Zero-point energy of FSeCl with the exact kinetic energy

In FSeCl, let ρ₁ and ρ₂ be the vectors from the central Se to F and Cl, in units of 1.761 and 2.161 Å, and θ the angle between them. Put uᵢ = 1/|ρᵢ|, zᵢ = 1 − uᵢ and d = cos θ + 0.162. With the commonest isotopes and the centre of mass removed, in cm⁻¹,

H = −0.2861∇₁² − 0.1032∇₂² − (0.2608∇₁ + 0.2125∇₂)² + V₁ + V₂ + (0.2861u₁² + 0.1032u₂²)(57800d² + 11600d³) + W,
V₁ = 302000z₁² − 370000z₁³ + 10000000z₁⁶,
V₂ = 290000z₂² − 422000z₂³ + 20000000z₂⁶,
W = 53000z₁z₂ − 2000z₁u₁d − 1300z₂u₂d.

The potential was fitted to B3LYP/def2-TZVPP gradients near equilibrium, except for the sixth powers, which were added to keep each Vᵢ above most of its quadratic term. The rounded numbers define H. Bound the lowest of its levels E₀ ≤ E₁ ≤ … with zero angular momentum. All claims are about this model, not about experiment.

Bounds, including any figure marked "at least", are rounded outwards (lower ones down, upper ones up), and the coefficients of inequalities in the safe direction. Gaps and percentages come from the printed bounds.

Three steps lead to a solvable operator below H. The term with the sum of gradients is the central Se atom's kinetic energy, which is nonnegative and is dropped. By Sturm's theorem V₁ ≥ 243000z₁² and V₂ ≥ 234000z₂². And completing squares, 53000z₁z₂ ≥ −20700z₁² − 34000z₂², −2000z₁u₁d ≥ −1750z₁² − 2000·0.2861u₁²d² and −1300z₂u₂d ≥ −2050z₂² − 2000·0.1032u₂²d².

At zero angular momentum ψ depends only on the lengths ρᵢ and on c = cos θ, and on ρ₁ρ₂ψ each −∇ᵢ² acts as −∂²/∂ρᵢ² + uᵢ²L², with L² = −∂_c(1 − c²)∂_c. What is left therefore separates, since both bonds see the same angular operator L² + 55800d² + 11600d³. Its lowest levels λ are at least 232.29, 697.14 and 1160.64, as found in Legendre polynomials with the potential among high degrees replaced by its minimum.

Each bond is then a Kratzer problem k(−∂²/∂ρ² + λu²) + Dz², with levels D(1 − g/n²) for g = D/k and n = v + ½ + √(g + λ + ¼), v = 0, 1, …. For Se–F, k = 0.2861 and D = 243000 − 20700 − 1750 = 220550, so g ≈ 770884 and the lowest has n − √g ≈ 0.632416 and an energy of at least 317.37. For Se–Cl, k = 0.1032 and D = 234000 − 34000 − 2050 = 197950, so g ≈ 1918120 and the lowest has n − √g ≈ 0.583949 and an energy of at least 166.81. Adding the two bonds' energies at the same λ, for quanta (v₁, v₂, angular), gives E₀ ≥ 484.18 from (0, 0, 0), E₁ ≥ 664.69 from (0, 0, 1), E₂ ≥ 769.37 from (0, 1, 0) and E₃ ≥ 844.49 from (0, 0, 2) (200 ms).

That bound on E₀ is 151.9 under the best upper bound below, or 24% of E₀. In the best trial state below (uncertified), the central atom's kinetic energy accounts for 71.7 of it, the lowered stretching curves for 50.9 and the cross terms for 25.5; the other 3.8 is gained by relaxing the state.

Temple's inequality needs a bound on E₁ above E₀ ≈ 636.1, and 664.69 leaves a margin of only 29. Call the separable operator H₀. The levels of H₀ + t(H − H₀) rise with t, so a lower bound at one t holds at all larger t, and for H. If at some t a level's Ritz value is under the known bound on the next, Lehmann's method bounds that level and all lower ones from below. Starting from the separable state (0, 1, 0), with 520 functions (29 s):

t | known | Ritz value of the level beneath, at this t | new bounds
0.54 | E₂ ≥ 769.37 | 762.5 | E₁ ≥ 762.5

Now take ρ₁^924.2 exp(−923ρ₁) ρ₂^1399.2 exp(−1398ρ₂) (1 − cos θ)^119(1 + cos θ)^86 times a polynomial in ρ₁, ρ₂ and cos θ. All integrals are rational multiples of its norm (4.1 s). The Ritz energy ε is an upper bound, and with E₁ ≥ 762.5 and the variance σ², Temple's lower bound is ε − σ²/(762.5 − ε), provided that the denominator is positive.

degree | functions | ε | σ² | Temple's bound | gap/E₀
0 | 1 | 640 | 2970 | 615 | 3.9%
2 | 10 | 636.3 | 266.2 | 634.1 | 0.35%
4 | 35 | 636.077 | 7.339 | 636.018 | 0.0093%
6 | 84 | 636.0731 | 0.1277 | 636.0719 | 0.00019%
8 | 165 | 636.072959 | 0.002052 | 636.072941 | 2.8×10⁻⁶%
10 | 286 | 636.072958 | 4.365×10⁻⁵ | 636.072957 | 1.6×10⁻⁷%

So 636.072957 ≤ E₀ ≤ 636.072958 for FSeCl. The harmonic frequencies of this H are 654.08, 415.42 and 206.08, and half their sum, 637.79, is too high by at least 1.7. The best state has ⟨z₁⟩ = 0.00220, ⟨z₂⟩ = 0.00139 and ⟨d⟩ = −0.00067, uncertified.

Gaps and ratios use the printed bounds unless stated. Intermediate decimals and uncertified values are each rounded from full precision. The final lower bound is the row of degree 10.